Spin conditions in density-matrix bounds: the o-benzyne radical anion (C₆H₄⁻), (9e, 8o)

The model geometry is planar C2v, with these bond lengths in Å: C1–C2 1.36; C1–C6, C2–C3 1.38; C3–C4, C5–C6 1.40; C4–C5 1.38; C3–H1, C6–H4 1.10; C4–H2, C5–H3 1.09. Angles: C5–C4–C3 120°, H2–C4–C3 120°, H1–C3–C4 119°. H is the Coulomb Hamiltonian of 9 electrons in the 8 natural orbitals of a ²B₂ CASSCF/cc-pVDZ solution, with 16 inner orbitals (9 a₁, 7 b₂) kept full. This finite model is defined by its integrals in double precision, and its lower bounds say nothing about the continuum.

Orbitals (C2v labels; main atomic weights):
1 (a₁): in-plane π(C1–C2); C1/C2 2p 74%, C1/C2 2s 22%
2 (b₁): π(C–C); C4/C5 2p 49%, C3/C6 2p 33%
3 (a₂): π(C–C); C3/C6 2p 68%, C4/C5 2p 20%
4 (b₁): π(C1–C2, C4–C5); C1/C2 2p 58%, C4/C5 2p 38%
5 (b₂): in-plane π*(C1–C2); C1/C2 2p 69%, C1/C2 2s 21%
6 (a₂): π*(C1–C2, C4–C5); C1/C2 2p 54%, C4/C5 2p 45%
7 (b₁): π*(C–C); C3/C6 2p 63%, C1/C2 2p 23%
8 (a₂): π*(C–C); C4/C5 2p 35%, C1/C2 2p 34%, C3/C6 2p 30%

The determinant Φ with occupations |22221000⟩ and unpaired spins up lies at −229.4016 hartree. E is H's lowest doublet eigenvalue, in millihartree (mEh) from there, and −E will be called the correlation energy. How much does each way of imposing the spin tighten the lower bound, and can the bounds order the doublet and the quartet of this H?

Energy bounds are rounded outwards (lower ones down, upper ones up). The gaps and percentages that follow come from the printed numbers.

⟨H⟩ is linear in the one- and two-electron density matrices (the moments), so its minimum under conditions that every state obeys is a lower bound, here certified in interval arithmetic. The minimizing moments are called the optimum. With annihilators a, occupations n = a†a and their total N, ⟨B†B⟩ ≥ 0 for any linear combination B of monomials aa (D), a†a† (Q) or a†a (G). For aaa (T1) or a†aa (T2), the three-electron terms cancel in ⟨B†B + BB†⟩ ≥ 0. T2′ is ⟨B†B + CC†⟩ ≥ 0, where C is of type a†aa and B adds single annihilators to it.

Full CI (574 ²B₂ functions) gives a state Ψ with the leading weights |22221000⟩ 0.878, |22111110⟩ 0.022, |12212100⟩ 0.020, |22021020⟩ 0.018, |22201200⟩ 0.012, |21121011⟩ 0.010 and occupations 1.966, 1.963, 1.918, 1.905, 1.028, 0.095, 0.091, 0.035. Ψ proves E ≤ −86.247 and is numerically exact, so a lower bound's gap to that is its own slack. The lowest quartet (⁴A₁, led by |22121010⟩ 0.545, |22211100⟩ 0.315) is at most 75.902 and the lowest sextet (⁶B₂, led by |22111110⟩ 0.840, |21121011⟩ 0.055) is at most 260.9.

With only ⟨X(N − 9)⟩ = 0, for X = 1 or a†a, every spin is admitted. ⟨X(S_z − 1/2)⟩ = 0 admits every S ≥ 1/2. ⟨S²⟩ = 3/4 can also be put on spin-averaged moments. One can also fix ⟨S²⟩ together with any S_z of the doublet. In the top component, S_z = 1/2, which is Ψ's and has 5 ↑ and 4 ↓ electrons, ⟨S₋S₊⟩ = 3/4 − 1/2×3/2 = 0, so ⟨XS₊⟩ = 0 as well.

Lower bounds on E, with gaps over the correlation energy:
imposed | moments | DQG | DQG+T1 | DQG+T1+T2′ | seconds | ⟨S²⟩ at DQG
no spin | 334 | −113.7 (32%) | −100.03 (16%) | −88.91 (3.1%) | 0.09/0.2/1.3 | 0.73
S², averaged | 334 | −113.7 (32%) | −99.44 (15%) | −88.90 (3.1%) | 0.08/0.2/1.3 | 0.75
S_z = 1/2 alone | 840 | −107.4 (25%) | −94.30 (9.3%) | −87.656 (1.6%) | 0.5/1.0/6.2 | 0.78
S², S_z = 1/2, S₊ | 840 | −106.5 (23%) | −94.04 (9.0%) | −87.614 (1.6%) | 0.4/0.7/6.1 | 0.75

The top component closes 26% of the averaged DQG gap.

With S_z = 1/2 alone, the DQG optimum breaks ⟨XS₊⟩ = 0 for X = a†₅↓a₅↑.
term of XS₊ | Ψ | that optimum
a†₁↑a†₅↓a₅↑a₁↓ | 0.000 | 0.000
a†₂↑a†₅↓a₅↑a₂↓ | 0.000 | −0.002
a†₃↑a†₅↓a₅↑a₃↓ | −0.001 | 0.001
a†₄↑a†₅↓a₅↑a₄↓ | 0.000 | −0.004
n₅↓ − n₅↑n₅↓ | 0.002 | 0.021
a†₅↓a†₆↑a₆↓a₅↑ | 0.000 | 0.002
a†₅↓a†₇↑a₇↓a₅↑ | −0.001 | 0.005
a†₅↓a†₈↑a₈↓a₅↑ | 0.000 | −0.003
sum | 0.000 | 0.020

Even in the top component, the DQG optimum violates T1, for example on orbitals 2, 3 [π(C–C)], 4 [π(C1–C2, C4–C5)], 6 [π*(C1–C2, C4–C5)] and 8 [π*(C–C)]. Take B₁ = a₆↑a₄↑a₂↓, B₂ = a₈↑a₃↓a₃↑ and B₃ = a₈↑a₄↓a₄↑, with {B₁†, B₂} = 0 (braces are anticommutators).
rounded mean of | Ψ | DQG
{B₁†, B₁} = n₂↓n₄↑n₆↑ + (1−n₂↓)(1−n₄↑)(1−n₆↑) = 1 − n₂↓ − n₄↑ − n₆↑ + n₂↓n₄↑ + n₂↓n₆↑ + n₄↑n₆↑ | 0.019 | 0.021
{B₂†, B₂} = n₃↑n₃↓n₈↑ + (1−n₃↑)(1−n₃↓)(1−n₈↑) | 0.032 | 0.017
{B₃†, B₃} = n₄↑n₄↓n₈↑ + (1−n₄↑)(1−n₄↓)(1−n₈↑) | 0.025 | 0.012
{B₁†, B₃} = −[n₄↑ + (1−n₄↑)]a†₂↓a†₆↑a₈↑a₄↓ = −a†₂↓a†₆↑a₈↑a₄↓ | 0.013 | 0.014
{B₂†, B₃} = [n₈↑ + (1−n₈↑)]a†₃↑a†₃↓a₄↓a₄↑ = a†₃↑a†₃↓a₄↓a₄↑ | 0.012 | 0.016
For B = B₁ + B₂ − 2B₃, the last column gives ⟨B†B + BB†⟩ = 0.021 + 0.017 + 4×0.012 − 4×0.014 − 4×0.016 = −0.034, against 0.051 in Ψ. Alone, this 3×3 block gains next to nothing.

There too, the DQG optimum violates T2, for example on orbitals 2, 3 [π(C–C)] and 6 [π*(C1–C2, C4–C5)]. For B = a†₃↑a₆↓a₂↓, {B†, B} = n₂↓(1−n₃↑)n₆↓ + (1−n₂↓)n₃↑(1−n₆↓) = n₃↑ − n₂↓n₃↑ + n₂↓n₆↓ − n₃↑n₆↓ has the mean 0.008 in Ψ, but −0.007 in that optimum. Alone, this inequality gains next to nothing.

With averaged moments, the DQG optimum violates T1, for example on orbitals 4 [π(C1–C2, C4–C5)], 5 [in-plane π*(C1–C2)], 6 [π*(C1–C2, C4–C5)] and 7 [π*(C–C)]. Take B₁ = a₅↓a₅↑a₄↑, B₂ = a₇↓a₇↑a₄↑ and B₃ = a₆↓a₆↑a₄↑.
rounded mean of | averaged Ψ | DQG
{B₁†, B₁} = n₄↑n₅↑n₅↓ + (1−n₄↑)(1−n₅↑)(1−n₅↓) = 1 − n₄↑ − n₅↑ − n₅↓ + n₄↑n₅↑ + n₄↑n₅↓ + n₅↑n₅↓ | 0.017 | 0.031
{B₂†, B₂} = n₄↑n₇↑n₇↓ + (1−n₄↑)(1−n₇↑)(1−n₇↓) | 0.050 | 0.029
{B₃†, B₃} = n₄↑n₆↑n₆↓ + (1−n₄↑)(1−n₆↑)(1−n₆↓) | 0.012 | 0.004
{B₁†, B₂} = [n₄↑ + (1−n₄↑)]a†₅↑a†₅↓a₇↓a₇↑ = a†₅↑a†₅↓a₇↓a₇↑ | −0.002 | 0.013
{B₁†, B₃} = [n₄↑ + (1−n₄↑)]a†₅↑a†₅↓a₆↓a₆↑ = a†₅↑a†₅↓a₆↓a₆↑ | 0.000 | −0.013
{B₂†, B₃} = [n₄↑ + (1−n₄↑)]a†₇↑a†₇↓a₆↓a₆↑ = a†₇↑a†₇↓a₆↓a₆↑ | 0.012 | 0.012
For B = B₁ − B₂ + 2B₃, the last column gives ⟨B†B + BB†⟩ = 0.031 + 0.029 + 4×0.004 − 2×0.013 − 4×0.013 − 4×0.012 = −0.050, against 0.071 in the averaged Ψ.

The quartet is bounded with averaged moments and ⟨S²⟩ = 15/4. With the top component's bounds and the two trial energies, that encloses its height above the doublet.
conditions | quartet ≥ | at least | at most
DQG | −18.5 | −18.5 − (−86.247) = 67.747 | 75.902 − (−106.5) = 182.402
DQG+T1 | 8.6 | 8.6 − (−86.247) = 94.847 | 75.902 − (−94.04) = 169.942
DQG+T1+T2′ | 17.4 | 17.4 − (−86.247) = 103.647 | 75.902 − (−87.614) = 163.516
DQG proves that the doublet is the lower of the two in these orbitals, and the last rung pins the splitting to a width of 59.869, or 37% of the trial energies' difference.